Stretching zero-point energy of vinyl formate

Consider the 8 bonds of vinyl formate (SMILES C=COC=O), with the dihedrals O–C–O–C near 0° and C–C–O–C near 180°, leaving out all other motion: 1 is C–O (1.197 Å, a = 2.26 Å⁻¹); 2 is C–O (1.353 Å, a = 2.27 Å⁻¹); 3 is C–O (1.382 Å, a = 2.08 Å⁻¹); 4 is C–C (1.331 Å, a = 1.85 Å⁻¹); 5 is C–H (1.109 Å, a = 1.93 Å⁻¹); 6 is C–H (1.092 Å, a = 1.9 Å⁻¹); 7 is C–H (1.091 Å, a = 1.9 Å⁻¹); 8 is C–H (1.092 Å, a = 1.9 Å⁻¹). With Δrᵢ a bond's extension and aᵢ its Morse parameter, let xᵢ = aᵢΔrᵢ ∈ ℝ, pᵢ = −i∂/∂xᵢ and yᵢ = 1 − exp(−xᵢ). Wilson's kinetic matrix and B3LYP/def2-SVP force constants, rounded and without couplings under 0.4%, give symmetric matrices g and f. In cm⁻¹, H = p·gp + y·fy, with

p·gp = 12.6p₁² + 12.7p₂² + 10.6p₃² + 9.62p₄² + 67.5p₅² + 65.5(p₆² + p₇² + p₈²) − 8.5p₁p₂ − 7.1p₁p₅ − 4.8p₂p₃ − 3.9p₂p₅ − 5.5p₃p₄ − 4.6p₃p₆ − 5.7p₄p₆ − 4.9(p₄p₇ + p₇p₈) − 5.1p₄p₈,
y·fy = 70900y₁² + 30700y₂² + 34100y₃² + 74100y₄² + 34800y₅² + 39700y₆² + 39900y₇² + 39500y₈² + 14000y₁y₂ − 1500y₁y₃ + 4400y₁y₅ + 5900y₂y₃ − 1400y₂y₄ + 2900y₂y₅ − 1300y₂y₆ + 8100y₃y₄ − 700y₃y₅ + 1600y₃y₆ + 530y₄y₆ + 600y₄y₈.

Bound its lowest eigenvalue E. All claims are about this model, not about experiment.

Bounds, including any figure marked "at least", are rounded outwards (lower ones down, upper ones up); within lower bounds, ε and d·η/2 are rounded up, and the bonds' energies down. The percentages below come from the printed numbers.

Uncoupled, each bond would be a Morse oscillator with energy √(gᵢᵢfᵢᵢ) − gᵢᵢ/4, in all 942.017 + 621.237 + 598.565 + 841.895 + 1515.770 + 1596.185 + 1600.242 + 1592.118 = 9308.029. Since |2gᵢⱼpᵢpⱼ| ≤ ε(gᵢᵢpᵢ² + gⱼⱼpⱼ²) for ε = |gᵢⱼ|/√(gᵢᵢgⱼⱼ), and likewise for f, paying for the cross terms leaves the shares (0.542, 0.39, 0.432, 0.413, 0.811, 0.798, 0.864, 0.86) of the gᵢᵢ and (0.788, 0.678, 0.778, 0.893, 0.899, 0.954, 1, 0.994) of the fᵢᵢ. So E ≥ 615.98 + 319.84 + 347.4 + 511.74 + 1294.98 + 1393.92 + 1488.52 + 1473.09 = 7445.47, and with one quantum in bond 2 the next level is at least 8077.73.

Completing a square with any vector field F(x) gives p·gp ≥ div F − F·g⁻¹F. Take F = N(y − η) for a matrix N with diagonal d, so that div F = Σdᵢ(1 − yᵢ), and put η = f⁻¹d/2. What remains is a quadratic form, and

E ≥ tr N − d·η/2 whenever f − Nᵀg⁻¹N ⪰ 0.

For N = diag(754.8, 435.4, 397.2, 556, 1433.6, 1473.9, 1512.7, 1504.4) that matrix has the pivots 18300, 11800, 16000, 36000, 1790, 3280, 3110, 9.30, and E ≥ 8068 − 61.38. The choice N = √(gf) makes the matrix vanish. Its trace is half the sum of the harmonic frequencies 1042.7, 1218.8, 1669.4, 1863.6, 3063.4, 3173.6, 3232.9, 3285.5, which before their rounding is at least 9274.92. It has d = (921.37, 586.67, 577.93, 827.75, 1528.55, 1610.24, 1615.36, 1607.05) and η = (0.00520, 0.00722, 0.00710, 0.00511, 0.0214, 0.0202, 0.0202, 0.0203), whose unrounded values give d·η/2 ≤ 73.99.

From above, take the product of exp(−bᵢ(1 − mᵢ)xᵢ + bᵢyᵢ), with b = (75.01, 49.17, 56.72, 87.77, 22.71, 24.62, 24.68, 24.56) and means ⟨y⟩ = m = (0.00531, 0.00778, 0.00738, 0.00521, 0.0214, 0.0203, 0.0203, 0.0203). Its energy is 4618.10 (kinetic) + 4617.60 (variances) + 74.88 (m·fm). Ritz's method multiplies it by polynomials in y. Each distance below is to the best opposite bound, 9200.93 or 9201.36, relative to the anharmonic correction 73.99.

method | bound | distance | time
N diagonal | ≥ 8006.62 | 1610% | 40 ms
N on bonds that meet (28 entries) | ≥ 9135.0 | 90% | 60 ms
N full (64 entries) | ≥ 9200.93 | 0.58% | 40 ms
degree 0 (1 function) | ≤ 9310.6 | 148% | 50 ms
degree 2 (45 functions) | ≤ 9208.2 | 9.8% | 60 ms
degree 4 (495 functions) | ≤ 9201.76 | 1.1% | 100 ms
degree 6 (3003 functions) | ≤ 9201.36 | 0.58% | 300 ms

Temple's inequality cannot start, since 8077.73 is 1120 below the trial energy. So 9200.93 ≤ E ≤ 9201.36 for vinyl formate, and the uncoupled value is too high by at least 100.

Forcing some entries of N to zero, and maximizing its trace again, shows what the 5 kinds of pair with the largest |NᵢⱼNⱼᵢ| are worth; the loss is the fall in the lower bound. Couplings are relative to the geometric mean of the diagonal, and the correlation of the y's is the Ritz state's.

pairs | bonds | in g | in f | correlation | loss
(3,4) | C–O, C–C | −0.272 | 0.081 | −0.181 | 140
(1,2) | C–O, C–O | −0.336 | 0.150 | −0.242 | 150
(4,6) | C–C, C–H | −0.114 | 0.005 | −0.056 | 120
(4,7) | C–C, C–H | −0.098 | 0 | −0.047 | 100
(4,8) | C–C, C–H | −0.102 | 0.006 | −0.052 | 98

For other masses, recalculate the full N, and the Ritz value at degree 6 with b and m adapted to the new g. A deuteron on bond 5 makes g₅₅ = 36.37 and 8795.21 ≤ E ≤ 8795.66. A deuteron on bond 6 makes g₆₆ = 35.33 and 8775.30 ≤ E ≤ 8775.75. A deuteron on bond 7 makes g₇₇ = 35.33 and 8776.84 ≤ E ≤ 8777.28. A deuteron on bond 8 makes g₈₈ = 35.33 and 8778.77 ≤ E ≤ 8779.20. In this model deuterium therefore prefers bond 6 (C–H), by at least 1.0 cm⁻¹.

Gaps and ratios use the printed bounds unless stated. Intermediate decimals and uncertified values are each rounded from full precision. The final lower bound is that of the full N, kept to eight decimals.